How a potential on N3 polarizes the rest of 1,3,4-thiadiazole

1,3,4-Thiadiazole, C₂H₂N₂S, is the planar ring S–CH–N–N–CH, numbered 1 to 5 in that order. The ring atoms lie on a circle in the yz plane, with z pointing from its centre to S1 and numbers increasing from +z towards +y, and outside bonds are radial. Its bonds, and their symmetric copies, are S1–C2 = 1.73, C2–N3 = 1.31, N3–N4 = 1.34 and C–H = 1.09 Å. Ĥ is the Coulomb Hamiltonian of 6 π electrons (38 more are frozen) in 5 orbitals: π₁² π₂² π₃² of Hartree–Fock (RHF) in cc-pVDZ, and the 2 virtual π combinations closest to the STO-3G space. Its rounded integrals define a finite-basis problem, not the continuum one. Energies are in Eh, with totals counted from E(RHF) = −583.271 Eh. The Fock levels are π₁ −0.598 (25% each on N3 and N4), π₂ −0.404 (68% on S1), π₃ −0.392 (33% each on C2 and C5), π₄ 0.179 (33% each on C2 and C5) and π₅ 0.290 (33% each on N3 and N4). Percentages are uncertified weights of orbitals on atoms and, below, of vectors in excitations i → a of the RHF determinant (only the largest are listed).

ψ is the lowest of 28 ¹A₁ states (in C₂v), with energy E₀. Let O_b be the number of π electrons on atom b, in Löwdin-orthogonalized projections of the valence STO-3G functions. Adding −εO_a to Ĥ, where a is N3, changes ⟨O_b⟩ by εR_b to first order. Bound R_b, first when b is C5. Bounds are rounded outwards. Widths are taken from the printed bounds; other table entries, intermediate steps and diagnostics use unrounded values.

As an exception, the self-response's ratio to the uncoupled one comes from the printed numbers. Its range is rounded outwards.

R_b = 2⟨f|K⁻¹|g⟩, where K = Ĥ − E₀, and f and g are the parts of O_aψ and O_bψ orthogonal to ψ. An untimed diagonalization, then verified, supplies ψ and the gap in K ⪰ Δ for each symmetry in which f has a part:
symmetry | states | lowest state | Δ | f consists of | ‖f‖ | ‖g‖ | ⟨f, g⟩
¹A₁ | 27 | 55% π₂ → π₄ | 0.306 | 55% π₃ → π₅ and 25% π₁ → π₄ | 0.3496 | 0.403 | −0.1131
¹B₂ | 22 | 71% π₃ → π₄ | 0.376 | 52% π₁ → π₅ and 35% π₂ → π₅ | 0.4736 | 0.4335 | 0.1164

For any x and y, with residuals r = f − Kx and s = g − Ky, J = ⟨f, y⟩ + ⟨x, s⟩ is off by ⟨r|K⁻¹|s⟩. As ‖2K⁻¹ − 1/Δ‖ ≤ 1/Δ, R_b lies in 2J + (⟨r, s⟩ ± ‖r‖‖s‖)/Δ, summed over symmetries (Barnsley–Robinson). With x = y = 0 this is (−0.1131 ± 0.3496×0.4030)/0.306 + (0.1164 ± 0.4736×0.4335)/0.376 ≈ [−1.07, 0.95]. Taking x = f/ω, with f's mean excitation energy ω = 0.522 and 0.564, and y likewise, gives 0.0366 + (−0.001103 ± 0.05767×0.07069)/0.306 + (0.007987 ± 0.09934×0.1051)/0.376 ≈ [0.013, 0.096]. Later rows make J stationary in larger spaces: the span of O_cψ over all atoms c, or excitations of the determinant. Widths are relative to the uncertified R_b = 0.0691.
x and y | dimension | ms | 2J | centre shift | ± | R_b | relative width | R_a
x = y = 0 | 0 | 1 | 0 | −0.06 | 1.006 | [−1.07, 0.95] | 2920% | [0.00, 2.00]
x ∝ f, y ∝ g | 2 | 1 | 0.0366 | 0.0176 | 0.0411 | [0.013, 0.096] | 120% | [1.264, 1.339]
span of all O_cψ | 4 | 2 | 0.0435 | 0.0142 | 0.0345 | [0.023, 0.093] | 101% | [1.270, 1.339]
singles | 6 | 2 | 0.094 | −0.067 | 0.27 | [−0.25, 0.30] | 796% | [1.15, 1.66]
up to doubles | 27 | 2 | 0.082 | −0.035 | 0.173 | [−0.13, 0.23] | 521% | [1.22, 1.56]
up to triples | 43 | 2 | 0.0697 | −0.0015 | 0.0066 | [0.061, 0.075] | 20% | [1.312, 1.328]

2J is no bound off the diagonal: it is too high in the row 'singles' and too low in 'x ∝ f, y ∝ g'. The 4 vectors made from the correlated ψ give an interval 5.1 times narrower than the 27 excitations of the determinant.

For all atoms, beside the uncertified sum over uncoupled RHF orbitals:
b | bonds from N3 | ⟨f, g⟩ | uncoupled | x ∝ f, y ∝ g | span of all O_cψ | up to triples | first of all the trial spaces to fix the sign
N3 | 0 | 0.3465 | 1.333 | [1.264, 1.339] | [1.270, 1.339] | [1.312, 1.328] | x ∝ f, y ∝ g
C2 | 1 | −0.2295 | −0.946 | [−0.912, −0.829] | [−0.902, −0.832] | [−0.884, −0.870] | x ∝ f, y ∝ g
N4 | 1 | −0.1021 | −0.235 | [−0.381, −0.306] | [−0.377, −0.307] | [−0.360, −0.344] | x ∝ f, y ∝ g
S1 | 2 | −0.0183 | −0.144 | [−0.174, −0.125] | [−0.175, −0.133] | [−0.174, −0.145] | x ∝ f, y ∝ g
C5 | 2 | 0.0034 | −0.008 | [0.013, 0.096] | [0.023, 0.093] | [0.061, 0.075] | x ∝ f, y ∝ g

Alternation of the sign with the number of bonds provably fails at S1. The uncoupled estimate has the wrong sign at C5. By the best bounds on R_a, the self-response is 0.98 to 1.00 times the uncoupled one.